Casimir bounds for spins 1/2 on a polyhedron of 2 triangles and 10 quadrilaterals

All 13 sites have spin s = 1/2. H = Σ J Sᵢ·Sⱼ over 23 bonds:
J = 1 on the path 1–2–…–13, 1–3, 1–9, 2–5, 3–8, 4–7, 5–9, 5–13, 6–11, 7–10, 9–12, 11–13
Bound E₀, the lowest of its 8192 energies, by splitting H into solvable pieces.

Bounds are rounded outwards (lower ones down, upper ones up). Gaps, the slack and its shares come from the printed numbers.

If H is a sum of pieces, E₀ is at least the sum of their lowest eigenvalues. S(A) sums the spins on the sites A, so S(A)² = Σ s(s+1) + 2Σ Sᵢ·Sⱼ. Two such spins of sizes a and b, coupled to c (written a ⊗ b → c), have S(A)·S(B) = [c(c+1) − a(a+1) − b(b+1)]/2. Images are under the 4 symmetries generated by (1 12)(2 13)(3 11)(4 6)(8 10) and (1 2)(4 8)(5 9)(6 10)(12 13).

Minimizing each bond, E₀ ≥ −23×(1/2)×(1/2 + 1) = −17.25. That would need S₅·S(2,4,6,9,13) = −5×0.75 = −3.75, below its minimum −1.75.

A star is a site with some of its neighbours. A linear program shares the couplings among stars:
  0.5 S₅·S(2,4,6,9,13) ≥ −0.5×(1/2)×(5/2 + 1) = −0.875; likewise S₉·S(1,5,8,10,12)
  0.5 S₃·S(1,2,4,8) ≥ −0.5×(1/2)×(2 + 1) = −0.75; likewise S₁₁·S(6,10,12,13)
  0.5 S₇·S(4,6,8,10) ≥ −0.5×(1/2)×(2 + 1) = −0.75
  0.5 S₁·S(2,3,9) ≥ −0.5×(1/2)×(3/2 + 1) = −0.625; likewise S₂·S(1,3,5), S₁₂·S(9,11,13) and S₁₃·S(5,11,12)
  0.5 S₄·S(3,5,7) ≥ −0.5×(1/2)×(3/2 + 1) = −0.625; likewise S₆·S(5,7,11), S₈·S(3,7,9) and S₁₀·S(7,9,11)
Pairs in several pieces get their full J: 2×0.5 = 1 on 1–2, 1–3, 1–9, 3–4, 4–5, 4–7, 5–9 (and pairs equivalent by symmetry). So E₀ ≥ −2×0.875 − 2×0.75 − 0.75 − 4×0.625 − 4×0.625 = −9. No weights do better: ⟨Sᵢ·Sⱼ⟩ = −0.75 on 1–2, 12–13; −0.25 on 1–3, 1–9, 2–3, 2–5, 5–13, 9–12, 11–12, 11–13; −0.5 on 3–4, 3–8, 5–9, 6–11, 10–11; −0.375 on 4–5, 4–7, 5–6, 6–7, 7–8, 7–10, 8–9, 9–10 obeys all such inequalities at this energy. But it makes S(1,2,3)² = 2.25 + 2×(−0.75 − 2×0.25) = −0.25, below its minimum 0.75.

Adding triangles:
  0.5 S₅·S(2,4,6,9,13) ≥ −0.5×(1/2)×(5/2 + 1) = −0.875; likewise S₉·S(1,5,8,10,12)
  0.5 S₅·S(2,4,6,13) ≥ −0.5×(1/2)×(2 + 1) = −0.75; likewise S₉·S(1,8,10,12)
  S₇·S(4,6,8,10) ≥ −(1/2)×(2 + 1) = −1.5
  0.5 S(1,2,3)² ≥ 0.5×(1/2)×(3/2) = 0.375; likewise S(11,12,13)²
  S₃·S(4,8) ≥ −(1/2)×(1 + 1) = −1; likewise S₁₁·S(6,10)
Pairs in several pieces get their full J: 2×0.5 = 1 on 1–9, 4–5, 5–9 (and pairs equivalent by symmetry). Subtract the squares' s(s+1) terms, 3×0.75 = 2.25. So E₀ ≥ −2×0.875 − 2×0.75 − 1.5 + 2×0.375 − 2×1 − 2.25 = −8.25. Bicliques such as S(1,5)·S(2,9) gain nothing.

Any state's mean energy bounds E₀ from above. A collinear state with 3, 5, 7, 9, 11 down frustrates 1–2, 5–9, 12–13 and gives −20×0.25 + 3×0.25 = −4.25. In a coupled state Sᵢ acts as gᵢS(A) (projection theorem), with g = 1 at first. Joining A to B adds the energy K times the product S(A)·S(B), where K = Σ J gᵢgⱼ over the bonds between them:
  Align S(2,9) to 1: g = 1/2.
  Align S(4,8) to 1: g = 1/2.
  Align S(5,12) to 1: g = 1/2.
  Align S(6,10) to 1: g = 1/2.
  S(5,12) with S₁₃, 1 ⊗ 1/2 → 1/2: product (0.75 − 2 − 0.75)/2 = −1, K = 2×1×(1/2) = 1, energy −1; g scales by (2 − 1)/0.75 = 4/3 and −1/3.
  S₁ with S(5,12,13), 1/2 ⊗ 1/2 → 1: product (2 − 0.75 − 0.75)/2 = 0.25, K = 0, energy 0; g scales by 1/2 and 1/2.
  S₃ with S(4,8), 1/2 ⊗ 1 → 1/2: product (0.75 − 0.75 − 2)/2 = −1, K = 2×1×(1/2) = 1, energy −1; g scales by (0.75 − 1)/0.75 = −1/3 and 4/3.
  S(1,5,12,13) with S(2,9), 1 ⊗ 1 → 0: product (0 − 2 − 2)/2 = −2, K = 2×1×(1/2)×(1/2) + 3×1×(1/3)×(1/2) = 1, energy −2.
  S(6,10) with S₁₁, 1 ⊗ 1/2 → 1/2: product (0.75 − 2 − 0.75)/2 = −1, K = 2×1×(1/2) = 1, energy −1; g scales by (2 − 1)/0.75 = 4/3 and −1/3.
  S(3,4,8) with S(6,10,11), 1/2 ⊗ 1/2 → 1: product (2 − 0.75 − 0.75)/2 = 0.25, K = 0, energy 0; g scales by 1/2 and 1/2.
  S(3,4,6,8,10,11) with S₇, 1 ⊗ 1/2 → 1/2: product (0.75 − 2 − 0.75)/2 = −1, K = 4×1×(1/3) = 4/3, energy −4/3.
So E₀ ≤ −3×1 − 2 − 4/3 = −19/3, with S = 1/2 carried by S(3,4,6,7,8,10,11).

method | certified E₀ | relative gap to −7.0730
23 bonds | ≥ −17.2500 | 144%
+ 117 stars | ≥ −9.0000 | 27%
+ 2 triangles | ≥ −8.2500 | 17%
+ 10 bicliques | ≥ −8.2500 | 17%
+ mixtures of S(A)², S(B)², S(A)·S(B) on pairs, ≤ 6 connected sites, stars or bicliques (0.3 s) | ≥ −7.9667 | 13%
SDP, ⟨O†O⟩ ≥ 0 for O linear in the spins (25 moments, <0.1 s) | ≥ −13.6097 | 92%
SDP, O quadratic (595 moments, 0.6 s) | ≥ −7.2621 | 2.7%
collinear | ≤ −4.2500 | 40%
coupled | ≤ −6.3333 | 10%
diagonalization (blocks ≤ 572, 0.2 s) | −7.0731 to −7.0730 | 0

Uncertified ⟨Sᵢ·Sⱼ⟩, averaged over images, in the ground state (coupled state in brackets): −0.413 (−0.500) on 1–2, −0.112 (0.000) on 1–3, −0.388 (−0.417) on 1–9, −0.435 (−0.500) on 3–4, −0.238 (0.000) on 4–5, −0.346 (−0.333) on 4–7, −0.172 (−0.333) on 5–9. The last split's slack, −7.073 + 8.25 = 1.177, divides among its pieces by how far their means in that state (from unrounded correlations) exceed their minima:
piece | mean | minimum | share with images
0.5 S₅·S(2,4,6,9,13) | −0.712 | −0.875 | 28%
S₃·S(4,8) | −0.87 | −1 | 22%
0.5 S₅·S(2,4,6,13) | −0.626 | −0.75 | 21%
0.5 S(1,2,3)² | 0.487 | 0.375 | 19%
S₇·S(4,6,8,10) | −1.383 | −1.5 | 10%

Diagonalization finds S = 1/2 for the ground state. It puts other total spins, led by 3/2, above −6.7593, so at least 0.3137 higher.